Contact forces on a line: energy bounds for AAABC with masses 1 : 1 : 4

Particles on a continuous line, at zero total momentum, have H = Σpᵢ²/2mᵢ − Σgᵢⱼ δ(xᵢ − xⱼ), with ħ = 1, masses m_A = 1, m_B = 1 and m_C = 4, and couplings g_AA = 3, g_AB = 1, g_AC = 1 and g_BC = 3. Like particles are bosons. Bound the bottom E of the spectrum of AAABC, and test its stability.

Bounds given as decimals are rounded outwards (lower ones down, upper ones up), and decimal values of ε down. Percentages come from the printed numbers.

Pairs. If the kinetic energy is shared out as Σaᵢⱼpᵢⱼ², with pᵢⱼ conjugate to xᵢ − xⱼ, each attractive pair contributes at least −g²/4a. With μ the reduced mass, the naive a = 1/(8μ) drops the pairs' overall motion, and Hall and Post's a = (mᵢ + mⱼ)/(2μΣm) does not. Their optimized version also mixes spectators' momenta into each pᵢⱼ (particles are numbered alphabetically). Percentages are gaps to the best upper bound, relative to its size.
The attractive pairs AA, AB, AC and BC get a = (1/4, 1/4, 5/32, 5/32) and E ≥ 3 × (−9) + 3 × (−1) + 3 × (−8/5) − 72/5 = −246/5 (138%), or a = (1/4, 1/4, 25/64, 25/64) and E ≥ 3 × (−9) + 3 × (−1) + 3 × (−16/25) − 144/25 = −942/25 (82%). With p₁₂ = (p₁ − p₂)/2, p₁₄ = (p₁ − p₄)/2 + (1/10)(p₂ + p₃) − (3/50)p₅, p₁₅ = (p₁ − p₅)/2 − (1/18)(p₂ + p₃) − (5/18)p₄ and p₄₅ = (p₄ − p₅)/2 − (7/30)(p₁ + p₂ + p₃), the shares can be a = (0.5530, 0.1983, 0.1732, 0.4841), rounded down, and E ≥ −24.97 (21%).

Orderings. Cut space into the orderings of the particles, and split each contact's g into shares y and y′ for the two orderings that meet there. In one ordering, give the particles numbers u that step up by y from left to right. Completing the squares |∂ᵢΨ + 2mᵢuᵢΨ|², with Σmu shifted to 0, absorbs those shares and leaves the energy ε = −2[Σmu² − (Σmu)²/Σm], so E ≥ min ε. One choice is y = g/2. Another is Barta's, 2mᵢuᵢ = −∂ᵢ ln ψ for ψ = exp(−Σκᵢⱼ|xᵢ − xⱼ|) with κ = μg, and then ε is ψ's local energy. Mirror images are counted together.
Here κ = 3/2 (AA), 1/2 (AB), 4/5 (AC) and 12/5 (BC).
ordering | ε for y = g/2 | 2mu from ψ | its ε
AAABC | −51 | −43/10, −13/10, 17/10, −9/10, 24/5 | −741/50
AAACB | −519/16 | −43/10, −13/10, 17/10, 0, 39/10 | −957/50
AABAC | −16 | −43/10, −13/10, −19/10, 27/10, 24/5 | −921/50
AABCA | −431/16 | −43/10, −13/10, −19/10, 16/5, 43/10 | −1121/50
AACAB | −43/4 | −43/10, −13/10, −8/5, 33/10, 39/10 | −1173/50
AACBA | −83/4 | −43/10, −13/10, −8/5, 29/10, 43/10 | −1193/50
ABAAC | −23 | −43/10, −29/10, −3/10, 27/10, 24/5 | −1001/50
ABACA | −95/16 | −43/10, −29/10, −3/10, 16/5, 43/10 | −1201/50
ACAAB | −263/16 | −43/10, −16/5, 3/10, 33/10, 39/10 | −1181/50
BAAAC | −40 | −39/10, −33/10, −3/10, 27/10, 24/5 | −981/50
Halving is limited by AAABC, where u = (0, 3/2, 3, 7/2, 5) and E ≥ −2[247/2 − 28²/8] = −51 (147%). Barta's choice is limited by ABACA, and gives E ≥ −1201/50 (16%).

Best shares. Maximizing min ε, with y + y′ ≥ g at each contact, is a convex problem, whose solution is rounded here. The last column compares its multipliers with the orderings' probabilities in the best one-term trial state, each rounded so that they add up to 1.
ordering | y | ε | probability
AAABC | 1.5, 1.5, −0.93, 1.26 | −20.88 | 0.092 / 0.120
AAACB | 1.5, 1.5, −0.49, 1.74 | −20.76 | 0.162 / 0.177
AABAC | 1.5, −0.01, 1.93, −0.32 | −20.76 | 0.066 / 0.075
AABCA | 1.5, −0.23, 1.41, 1.32 | −20.71 | 0.109 / 0.097
AACAB | 1.5, 0.52, 1.49, 0.5 | −20.85 | 0.127 / 0.120
AACBA | 1.5, 0.4, 1.59, 0.5 | −20.86 | 0.125 / 0.106
ABAAC | 0.86, 1.01, 1.5, −0.41 | −20.82 | 0.059 / 0.062
ABACA | 0.68, 1.23, 0.6, 1.41 | −20.88 | 0.091 / 0.081
ACAAB | 1.51, 0.48, 1.5, 0.32 | −20.81 | 0.100 / 0.092
BAAAC | 0.14, 1.5, 1.5, −0.51 | −20.88 | 0.069 / 0.070
So E ≥ −20.88, and with six decimals in y, E ≥ −20.82 (0.77%, 0.08 s).

Upper bounds. The state exp(−Σ c × gap between neighbours) is continuous if each rate c depends only on the two groups that the gap separates, and an ordering then has weight Π1/c, as does its mirror image.
Barta's ψ has c = 43/10 (A|AABC), 39/10 (B|AAAC), 24/5 (C|AAAB), 28/5 (AA|ABC), 36/5 (AB|AAC), 15/2 (AC|AAB) and 39/10 (BC|AAA), and the weighted mean of its ε gives E ≤ −20.38. Rates (4.3, 3.8, 5.6, 5.9, 7.1, 7.7, 4.8) give −20.60, and a sum of six such terms gives −20.66 (7.4 s).

Result. The same method bounds the fragments, whose energies are the break-up thresholds. For the whole cluster, −20.82 ≤ E ≤ −20.66. The thresholds obey E(AAA) + E(BC) ≥ −12.60, E(AAAC) ≥ −12.58, E(AAAB) ≥ −11.16 and E(AABC) ≥ −9.90, and the rest are no lower than the last, so AAABC is stable by at least 8.0.